Barta bounds for the even (0,2) level of charges 2 and 1 in a plane at R = 1.5

An electron in ℝ² has H = −½Δ − 2/r_A − 1/r_B in atomic units, with A and B fixed 1.5 apart. With ξ = (r_A+r_B)/1.5 and η = (r_B−r_A)/1.5, the even (0,2) state is f(ξ)g(η), where f has no node and g has 2 nodes. We enclose its energy E without any integral.

Bounds are rounded outwards (lower ones down, upper ones up). Gaps come from the printed bounds.

For E = −(8/9)p², 2r_Ar_B(H−E) acts on fg as the sum of
X = −(ξ²−1)∂² − ξ∂ + p²(ξ²−1) − 4.5ξ and Y = −(1−η²)∂² + η∂ + p²(1−η²) − 1.5η.
X's lowest eigenvalue α and Y's third β grow with p and cancel at this level, so α + β ≥ 0 at some p proves E ≥ −(8/9)p². Barta's inequality, applied between the nodes, keeps them within the ranges of Xf/f and Yg/g for trial functions with the right numbers of nodes. These ratios have poles unless Xf and Yg vanish at the nodes.

From below, take p = 1.049, t = (ξ−1)/(ξ+1) in [0,1), and f = (ξ+1)^(1.645) e^(−1.049ξ)h(t). Then Xf/f has the term (2.098×2.145 − 4.5)ξ ≥ 0.00021, and the rest is −4.2737 − 1.8835t − [t(1−t)²h″ + (0.5 − 2.906t − 1.79t²)h′]/h. Put h = exp(∫v dt) with v = 0.55. That makes the rest
−4.5487 − 0.5877t + 1.5895t² − 0.3025t³,
whose turning and end values are −4.5487 at t = 0, −4.6051 at 0.20 and −3.8494 at 1. Adding the ξ term's 0.00021, α ≥ −4.605.
Put g = (η+0.626)(η−0.802)exp(∫v dη) with v = ℓ + (η+0.626)(η−0.802)(−0.015 − 0.003η), where ℓ ≈ 0.2899 + 0.1667η has the least degree that makes Yg vanish at −0.626 and 0.802. Then Yg/g = 1.1004 − 1.5η − 1.1004η² − (1−η²)(0.2593 + 0.0727η + 0.0116η² − 0.0067η³ − 0.0008η⁴ + (9×10⁻⁵)η⁵ + (9×10⁻⁶)η⁶) + η(0.2975 + 0.1708η − 0.0145η² − 0.003η³) − (−3.7751 − 1.2773η − 0.6840η² + 0.0589η³ + 0.012η⁴), the last bracket coming from differentiating the factor (η+0.626)(η−0.802). That is
4.6162 + 0.0021η + 0.0022η² + 0.0060η³ − 0.0026η⁴ − 0.0068η⁵ − 0.0008η⁶ + (9×10⁻⁵)η⁷ + (9×10⁻⁶)η⁸,
whose turning and end values are 4.6136 at η = −1, 4.6135 at −0.94, 4.6190 at 0.74 and 4.6163 at 1. So β ≥ 4.613, α + β ≥ 0.008, and E ≥ −(8/9)(1.049)² ≥ −0.979. Here and below, coefficients are shown rounded, but each step and value uses the exact ones.

From above, take p = 1, and f = (ξ+1)^(1.75) e^(−ξ)h(t). Then Xf/f has the term (2×2.25 − 4.5)ξ = 0, and the rest is −4.375 − 2.188t − [t(1−t)²h″ + (0.5 − 2.5t − 2t²)h′]/h. Put h = exp(∫v dt) with v = 0.49. That makes the rest
−4.62 − 1.203t + 1.460t² − 0.240t³,
whose turning and end values are −4.620 at t = 0, −4.888 at 0.47 and −4.603 at 1. So α ≤ −4.60.
Put g = (η+0.62)(η−0.8)exp(∫v dη) with v = ℓ + (η+0.62)(η−0.8)(−0.01), where ℓ ≈ 0.291 + 0.145η has the least degree that makes Yg vanish at −0.62 and 0.8. Then Yg/g = 1 − 1.5η − η² − (1−η²)(0.234 + 0.067η + 0.016η² − 0.003η³ + 0.0001η⁴) + η(0.296 + 0.147η − 0.01η²) − (−3.818 − 1.255η − 0.585η² + 0.04η³)
= 4.583 − 0.016η − 0.050η² + 0.020η³ + 0.016η⁴ − 0.003η⁵ + 0.0001η⁶,
whose turning and end values are 4.549 at η = −1, 4.584 at −0.15 and 4.550 at 1. So β ≤ 4.59, α + β ≤ −0.01, and E ≤ −(8/9)(1)² ≤ −0.888.

At p = 1.049, α's floor −4.605 becomes −6.16 without the coefficient 0.55. At p = 1.049, β's floor 4.613 becomes 4.30 with the node −0.626 at −0.676, 4.15 with the node −0.626 at −0.576, 3.26 with the node 0.802 at 0.752, 3.67 with the node 0.802 at 0.852, 4.588 without the coefficient −0.015 and 4.609 without the coefficient −0.003. Without (ξ+1)^(1.645), Xf/f would fall like −3.451ξ and give no bound.

Tuning p, the nodes and the polynomials in the two exponents, of the listed degrees in t and η, gives these bounds on E. It starts from a fit to the finite-difference results below. The slack is how far the floors lie under α and β at the true p.
degrees | lower | upper | gap/(−E) | slack under α, β | time
0, 2 | −1.44 | −0.77 | 70% | 2, 0.02 | 80 ms
0, 3 | −1.43 | −0.78 | 68% | 2, 0.003 | 90 ms
1, 4 | −0.975 | −0.912 | 6.6% | 0.04, 0.0002 | 0.1 s
1, 5 | −0.975 | −0.912 | 6.6% | 0.04, 7×10⁻⁶ | 0.1 s
2, 6 | −0.9643 | −0.9585 | 0.60% | 0.01, 4×10⁻⁶ | 0.2 s
3, 8 | −0.96027 | −0.95967 | 0.062% | 0.0004, <10⁻⁶ | 0.2 s
4, 10 | −0.960146 | −0.960087 | 0.0061% | 0.0001, <10⁻⁶ | 0.2 s

Finite differences, uncertified, give E ≈ −0.960104 and α = −β ≈ −4.605, with g vanishing at η ≈ −0.625 and 0.802.